Certifying the spin gap of a C₁₁H₁₁ radical with one hexagon in the Hubbard model

The molecule is C₁₁H₁₁, with the SMILES [CH2]c1cc(C=C)cc(C=C)c1. Its 11 carbons, numbered in that order, have one π orbital each, and the 11 bonds are 1–2–3–4–5–6, 7–8–9–10, 2–11, 4–7 and 8–11. The Hamiltonian is H = −t Σ hᵢⱼ + U Σ nᵢ↑nᵢ↓, where hᵢⱼ = Σσ (c†ᵢσ cⱼσ + h.c.) hops along a bond. Here t = 1 and U = 3, so energies are in units of t.

For 11 π electrons in this finite lattice model, E(S) is the lowest energy with total spin S. Which spin lies lowest, and by how much?

Bounds are rounded outwards (lower ones down, upper ones up). Gaps and percentages come from the rounded numbers.

The Hückel levels are ±2.2725, ±1.6180, ±1.4924, ±0.7801, ±0.6180 and 0, so 11 free electrons leave an open shell, with one in the orbital at 0. That level is spanned by 2|1⟩ − |3⟩ + |7⟩ − |11⟩. Atoms 1, 3, 5, 7, 9 and 11 form one sublattice, against five in the other, so Lieb's theorem gives S = 1/2, but not the size of the gap. The table has the first four of the six possible spins.

S | multiplets | free electrons | E(S) ≤ (Lanczos vector)
1/2 | 104,544 | −13.56 | −7.511
3/2 | 81,675 | −12.33 | −6.828
5/2 | 24,200 | −10.77 | −6.026
7/2 | 2,904 | −7.78 | −4.327

The trial states suggest Δ = E(3/2) − E(1/2) ≈ 0.683, but a positive lower bound on Δ needs a lower bound on E(3/2) above −7.511. We minimize ⟨H⟩ over moments for which ⟨A†B⟩ is a positive semidefinite matrix, and verify the dual solution in interval arithmetic. The sector enters as ⟨A†Z⟩ = 0 for Z = Σnᵢ − 11 and the total Sᶻ − S and S⁺, which annihilate a multiplet's top state. Moments are averaged over particle–hole conjugation and the symmetry (3↔11, 4↔8, 5↔9, 6↔10). Rung 0 draws A and B from 1, cᵢσ, nᵢ, nᵢ↑nᵢ↓, cᵢ↑cᵢ↓ and the spins Sᵢ, and each later rung adds a family, all together with adjoints, spin-rotated images and i ↔ j.

rung | added | moments | seconds | E(1/2) ≥ | E(3/2) ≥ | Δ ≥ | Δ ≤
0 | – | 258 and 258 | 0.3 | −13.563 | −12.327 | −4.816 | 6.735
1 | nᵢ↓cᵢ↑ on the 11 atoms | 347 and 347 | 0.4 | −8.202 | −7.594 | −0.083 | 1.374
2 | Sᶻᵢcⱼ↑ + S⁻ᵢcⱼ↓ on the 11 bonds | 670 and 670 | 1.6 | −7.795 | −7.168 | 0.343 | 0.967
3 | Sᶻᵢcₖ↑ + S⁻ᵢcₖ↓ on the 14 pairs i, k two bonds apart | 1380 and 1380 | 7.7 | −7.680 | −7.094 | 0.417 | 0.852
4 | nᵢcⱼ↑ on the 11 bonds | 2079 and 2079 | 24 | −7.668 | −7.059 | 0.452 | 0.840
5 | c†ⱼ↓cᵢ↑cᵢ↓ on the 11 bonds | 2942 and 2942 | 47 | −7.629 | −7.020 | 0.491 | 0.801
6 | c†ᵢσ cⱼσ′ and cᵢσ cⱼσ′ on the 11 bonds | 3296 and 3296 | 62 | −7.627 | −7.014 | 0.497 | 0.799

Rung 2 is the first to prove Δ > 0, and the last bracket is 44% as wide as the expected gap. For the other spins, rung 1 without the condition on S⁺ gives E(S) ≥ −6.529 for all S ≥ 5/2. So the ground state is a doublet, and these bounds put every other spin at least 0.497 higher. The differences of each rung's two lower bounds, 0.608, 0.627, 0.586, 0.609, 0.609 and 0.613 from rung 1 on, are only estimates. At rung 4, a rotation-invariant mixture with only ⟨S²⟩ ≥ 15/4 has 993 moments and gives E(3/2) ≥ −7.677, a loss of 0.618. Keeping Sᶻ = 3/2 but dropping the condition on S⁺ gives −7.059, with no loss at these digits.

Some uncertified moments at rung 6, beside the symmetry-averaged trial states', are:

moment | S = 1/2, optimum | S = 1/2, trial | S = 3/2, optimum | S = 3/2, trial
⟨Sᶻ₁⟩ | 0.328 | 0.360 | 0.367 | 0.367
⟨Sᶻ₂⟩ | −0.062 | −0.076 | −0.074 | −0.101
⟨Sᶻ₃⟩ | 0.105 | 0.115 | 0.228 | 0.256
⟨Sᶻ₄⟩ | −0.031 | −0.047 | 0.018 | 0.009
⟨Sᶻ₅⟩ | 0.015 | 0.021 | 0.079 | 0.078
⟨Sᶻ₆⟩ | −0.014 | −0.031 | 0.202 | 0.208
⟨Sᶻ₇⟩ | 0.083 | 0.098 | 0.151 | 0.132
⟨h₁₂⟩ | 0.981 | 0.969 | 0.954 | 0.989
⟨h₂₃⟩ | 0.997 | 1.003 | 0.987 | 0.980
⟨h₃₄⟩ | 1.102 | 1.121 | 0.858 | 0.811
⟨h₄₅⟩ | 0.737 | 0.698 | 0.974 | 0.978
⟨h₄₇⟩ | 1.069 | 1.078 | 0.983 | 1.003
⟨h₅₆⟩ | 1.477 | 1.504 | 1.062 | 1.050
electrons per orbital at −0.7801 | 1.777 | 1.786 | 1.537 | 1.559
electrons per orbital at −0.6180 | 1.733 | 1.765 | 1.301 | 1.258
electrons per orbital at 0.0000 | 1.000 | 1.000 | 1.000 | 1.000
electrons per orbital at 0.6180 | 0.267 | 0.235 | 0.699 | 0.742
electrons per orbital at 0.7801 | 0.223 | 0.214 | 0.463 | 0.441

For other values of U the first rungs give these lower bounds on Δ.

U | E(1/2) ≤ | E(3/2) ≤ | difference | rung 1 | rung 2 | rung 3 | rung 4
1 | −11.128 | −10.086 | 1.042 | 0.772 | 0.912 | 0.940 | 0.969
2 | −9.120 | −8.268 | 0.852 | 0.293 | 0.599 | 0.647 | 0.686
4 | −6.260 | −5.712 | 0.548 | −0.341 | 0.156 | 0.256 | 0.285
8 | −3.559 | −3.278 | 0.281 | −0.584 | −0.093 | 0.054 | 0.068
16 | −1.851 | −1.709 | 0.142 | −0.410 | −0.087 | 0.029 | 0.034